A moment bootstrap for the Hubbard model on the checkerboard lattice at n = 1

Spin-½ electrons move on an infinite two-dimensional lattice with sites A and B in each cell. Each cell's bonds, with the far end's cell offset in brackets, are of two types:
  α (sides): A–B, A–B(1,0), B–A(0,1), A–B(1,−1), with t = 1
  β (diagonals): A–A(1,0), B–B(0,1), with t = 0.5
Each site has six bonds.

  H = −Σ_bonds t T_ij + Σ_sites U d_i,

with T_ij = Σ_σ (c†_iσ c_jσ + h.c.), n_i = n_i↑ + n_i↓ and d_i = n_i↑ n_i↓. Here U = 5. There is n = 1 electron per site, and e is the ground-state energy per site. Which families of operators raise the lower bound on e most?

Bounds on e are rounded outwards (lower ones down, upper ones up). Gaps and percentages come from the rounded bounds.

For any operators O_a, the matrix ⟨O_a† O_b⟩ is positive semidefinite. The expectation values (moments) of a ground state averaged over the symmetries of H obey this. So the least energy of all symmetric moments that do, and that have the given density, is a lower bound, which a sum of squares certifies. Sites are named by position, so B10 is site B of cell (1,0). The equation of motion
  [c↑(A11), H] = −0.5 [c↑(A01) + c↑(A21)] − [c↑(B10) + c↑(B11) + c↑(B20) + c↑(B21)] + 5 n↓(A11) c↑(A11)
suggests which O to try.

Positive density matrices on single bonds, kept throughout, give e ≥ −3.9039. At that optimum the amplitudes g = ⟨c†_i↑ c_j↑⟩ around a site have Σg² = 6 × 0.4851² ≈ 1.412, above Pauli's limit ⟨n↑⟩(1 − ⟨n↑⟩) = 0.500 × 0.500 ≈ 0.250. Operators are taken from windows: those of radius 0 to 3, counted in bonds, around the sites A01 B10 A11 hold 3, 13, 33 and 61 sites. Taking as O every c_i and c†_i in the largest window gives −1.6613. That optimum has Σg² = 4 × 0.193² + 2 × 0.108² ≈ 0.172. The site is empty, spin up, spin down or doubly occupied with probabilities 0.019, 0.481, 0.481 and 0.019, for which Cauchy–Schwarz allows 0.481(√0.019 + √0.019)² ≈ 0.037, so no state has these moments. Adding b_iσ = (2n_i,−σ − 1)c_iσ gives −1.0285. With windows of radius 0, 1, 2 and 3 this bound is −1.9609, −1.0637, −1.0317 and −1.0285.

Upper bounds come from trial states. Uncorrelated sites, filled at random so as to minimize just the on-site terms, have energy 0. A Hartree–Fock state (local spins up to 0.38, hardly any net spin) gives e ≤ −0.6952. Separate strips holding 7/9 of the bonds, in matrix-product states of bond dimension 120, give e ≤ −0.6637. A gap is the distance from a lower bound to −0.6952, relative to the energy 0.6952 gained over the uncorrelated sites.

Each round now tries every remaining family and keeps the best. One-site operators fill the window of radius 1, and the others that of radius 0, which has 3 bonds. Here a pair i, j is a bond; a triple i, j, k is any three connected sites; ñ_i = n_i − 1; S is the spin. Adjoints and all spin components are included. The 4-site ρ is the density matrix of the sites A01 B10 A11 B11. A ground state also has ⟨[H, O]⟩ = 0, which is tried for number-conserving O of low degree whose equation needs no new moments. Each entry is the rise of the rounded lower bound, in percent of the distance 0.3333 from −1.0285 to the upper bound, and 0 stands for anything under 0.05.
family | new moments at first | round 1 | round 2 | round 3 | round 4 | round 5 | round 6
{n_i, n_i², S_i, c†_i c_j} | 80 | 0 | 0.3 | 0 | 0 | 0 | 0
{c_i c_i, c_i c_j} | 26 | 0 | 0 | 0 | 0 | 0 | 0
ñ_i c_j | 193 | 1.4 | 2.0 | 0.4 | 0.9 | kept | kept
S_i c_j | 194 | 16.6 | kept | kept | kept | kept | kept
c†_i c_j c_j | 196 | 1.0 | 1.5 | 0.4 | 0.8 | 0.9 | kept
S_i S_j | 2 | 0 | 0 | 0 | 0 | 0 | 0
ñ_i ñ_j | 2 | 0 | 0 | 0 | 0 | 0 | 0
S_i b_j | 194 | 10.1 | 7.2 | kept | kept | kept | kept
c†_i c_j c_k | 361 | 0.3 | 0.5 | 0.1 | 0.1 | 0.2 | 0.2
ñ_i ñ_j c_k | 197 | 0 | 0 | 0 | 0 | 0.1 | 0
4-site ρ | 157 | 0 | 2.0 | 0.6 | kept | kept | kept
⟨[H, O]⟩ = 0 | 0 | 0 | 0 | 0.1 | 0 | 0.1 | 0.8
Once S_i c_j is in, the gain from 4-site ρ grows from 0% to 2.0%. Once c†_i c_j c_j is in, the gain from ⟨[H, O]⟩ = 0 grows from 0.1% to 0.8%. Most of what ñ_i c_j offered in round 2 is also supplied by S_i b_j.

In the ladder each row adds to those above it. The last columns are some uncertified means at one optimum. Sums and limits use their unrounded values.
added | moments | largest matrix | seconds for this solve alone | lower bound | gap | d_i | T_ij on α | T_ij on β | S_i·S_j on α | S_i·S_j on β | Σg² | its Cauchy–Schwarz limit
bonds only | 18 | 4 | <0.1 | −3.9039 | 462% | 0.189 | 1.940 | 1.940 | −0.466 | −0.466 | 1.412 | 0.235
c_i | 66 | 61 | 0.2 | −1.6613 | 139% | 0.019 | 0.771 | 0.432 | −0.721 | −0.565 | 0.172 | 0.037
b_i | 174 | 122 | 0.9 | −1.0285 | 48% | 0.091 | 0.655 | 0.350 | −0.404 | −0.320 | 0.123 | 0.149
S_i c_j | 368 | 128 | 1 | −0.9733 | 40% | 0.100 | 0.665 | 0.289 | −0.163 | 0.008 | 0.121 | 0.161
S_i b_j | 557 | 134 | 2 | −0.9493 | 37% | 0.105 | 0.667 | 0.275 | −0.180 | 0.009 | 0.121 | 0.165
4-site ρ | 696 | 134 | 3 | −0.9473 | 36% | 0.105 | 0.669 | 0.273 | −0.175 | 0.005 | 0.121 | 0.166
ñ_i c_j | 881 | 140 | 3 | −0.9443 | 36% | 0.105 | 0.668 | 0.269 | −0.175 | 0.005 | 0.121 | 0.166
c†_i c_j c_j | 1066 | 146 | 5 | −0.9413 | 35% | 0.105 | 0.666 | 0.271 | −0.179 | 0.008 | 0.120 | 0.166
⟨[H, O]⟩ = 0 | 1066 | 146 | 4 | −0.9385 | 35% | 0.102 | 0.659 | 0.257 | −0.190 | 0.012 | 0.117 | 0.162
all the others at once | 1700 | 155 | 7 | −0.9373 | 35% | 0.101 | 0.659 | 0.253 | −0.192 | 0.016 | 0.117 | 0.162
A spin with six neighbours has Σ_j S_i·S_j ≥ −2. In the row 'b_i', a site holds a spin with probability 0.818, which allows −1.636, yet the sum is −2.257. The later rows respect this to 0.01.

From the bound −0.9385 after round 6, leaving out c_i costs 0.3183; b_i costs 0.2286; S_i c_j costs 0.0382; S_i b_j costs 0.0125; ñ_i c_j costs 0.0062; c†_i c_j c_j costs 0.0056; 4-site ρ costs 0.0048; ⟨[H, O]⟩ = 0 costs 0.0028.

The gap 0.2421 of the best bound splits among the terms of H by the difference of their uncertified means:
term | coefficient per site | mean in the bound | in the best trial state | part of the gap
d_i | 5 | 0.10145 | 0.10799 | 0.0327
T_ij on α bonds | −2 | 0.65902 | 0.60314 | 0.1118
T_ij on β bonds | −0.5 | 0.25298 | 0.05783 | 0.0976

Result: −0.9373 ≤ e ≤ −0.6952, a gap of 35%.